An acceptor in a cubic valence band without spin–orbit coupling

The Luttinger parameters are γ₁ = 1, γ₂ = 0.3 and γ₃ = 0.4. With spin-1 matrices J, in effective atomic units, H = 1.1p² − 0.9Σ_a p_a²J_a² − 1.2Σ_(a<b) p_ap_b(J_aJ_b + J_bJ_a) − 1/r. Enclose E, the lowest level with F_z = L_z + J_z ≡ 0 mod 4 and odd parity, in the 3D continuum.

Bounds, including intermediate ones, are rounded outwards (lower ones down, upper ones up); even an exact value may get a small safety margin. Gaps and percentages come from the printed numbers.

The bands' inverse masses are 0.4 and 2.2 along [001], and 0.2 and 2.6 along [111]. The kinetic energy is ½p·Gp for a 9×9 matrix G, whose symmetric choice has eigenvalues −0.8 (×3), 1 (×2), 1.6 (×3) and 4.6. The momenta commute, so 0.9iε_abc J_c can be added to G_ab for free, which makes them 0.1 (×5), 0.7 (×3) and 6.4.

The kinetic energy is at least 0.0495p², and the sector's lowest Coulomb level has n = 2, so E ≥ −1/(2·0.099·2²) ≥ −1.2627. From above, the trial function r e^(−λr) with nℓ, m, spin = 2p, 1, −1 has ⟨H⟩ = 0.56λ² − 0.5λ, and λ = 0.45 gives E ≤ −0.1116.

To prove E ≥ ε, show that H − ε has no negative eigenvalue. For a share t of the kinetic energy, write H − ε = [t(p² + λ²)/2 − 1/r] + W. The bracket is diagonal in the Sturmians, which are Coulomb functions with the common exponent λ and ⟨1/r⟩ = 1. Its entries are tλn − 1, with n = radial nodes + ℓ + 1, so only the first few are negative. W is a sum of squares ‖Xψ‖². Projecting each Xψ on a few Sturmians can only lower it, and leaves a finite matrix (Bazley–Fox).

Now every square is projected on n ≤ N + 1 and ℓ ≤ max ℓ + 1. The upper bound is Rayleigh–Ritz's on n ≤ N, with its own λ, and both are checked in interval arithmetic.
N | max ℓ | functions | λ | t | lower | upper | gap/binding | seconds, given λ
2 | 1 | 3 | 4 | 0.098 | −0.80 | −0.446 | 0.66 | 0.08
3 | 2 | 6 | 4 | 0.098 | −0.80 | −0.446 | 0.66 | 0.09
4 | 3 | 14 | 4 | 0.074 | −0.599 | −0.475 | 0.23 | 0.1
6 | 5 | 39 | 4 | 0.068 | −0.552 | −0.526 | 0.048 | 0.1
8 | 6 | 73 | 3 | 0.098 | −0.5458 | −0.5297 | 0.030 | 0.1
11 | 7 | 168 | 4 | 0.067 | −0.5399 | −0.5336 | 0.012 | 0.2
15 | 8 | 280 | 3 | 0.098 | −0.5394 | −0.5338 | 0.010 | 0.4
21 | 9 | 628 | 4 | 0.067 | −0.53792 | −0.53711 | 0.0015 | 2
The binding energy obeys 0.53711 ≤ −E ≤ 0.53792, and relative gaps use its lower end. The earlier lower bound falls short of the best upper one by 135% (G's least eigenvalue).

At N = 15 and ε = −0.5394, W = ½p·(G − 0.098)p + 0.0984.

Keeping only the lowest angular momenta, at N = 15 and the same λ, with t searched afresh:
max ℓ | its weight in ψ at N = 21 (uncertified) | lower | upper
1 | 0.8740 | −1.00 | −0.446
3 | 0.0864 | −0.592 | −0.476
5 | 0.0352 | −0.5451 | −0.5302

The best Ritz function's moments (uncertified), with the first trial's in brackets, are ⟨1/r⟩ ≈ 1.07 (0.225), ⟨r⟩ ≈ 1.20 (5.56), ⟨p²⟩ ≈ 5.59 (0.203) and ⟨J_z²⟩ ≈ 0.994 (1.00).

Other levels, bounded the same way:
sector | level | lower | upper | level − E ≥ | ≤
F_z ≡ 1 mod 4, even | 1 | −1.3715 | −1.3666 | −0.8344 | −0.8286
F_z ≡ 0 mod 4, even | 1 | −1.3715 | −1.3666 | −0.8344 | −0.8286
F_z ≡ 1 mod 4, odd | 1 | −0.53793 | −0.53710 | −0.00082 | 0.00082

Varying a factor on γ₂ and γ₃:
factor | binding at least | at most
0.3 | 0.15978 | 0.15979
0.6 | 0.22330 | 0.22332
0.9 | 0.38660 | 0.38711
1 | 0.53711 | 0.53792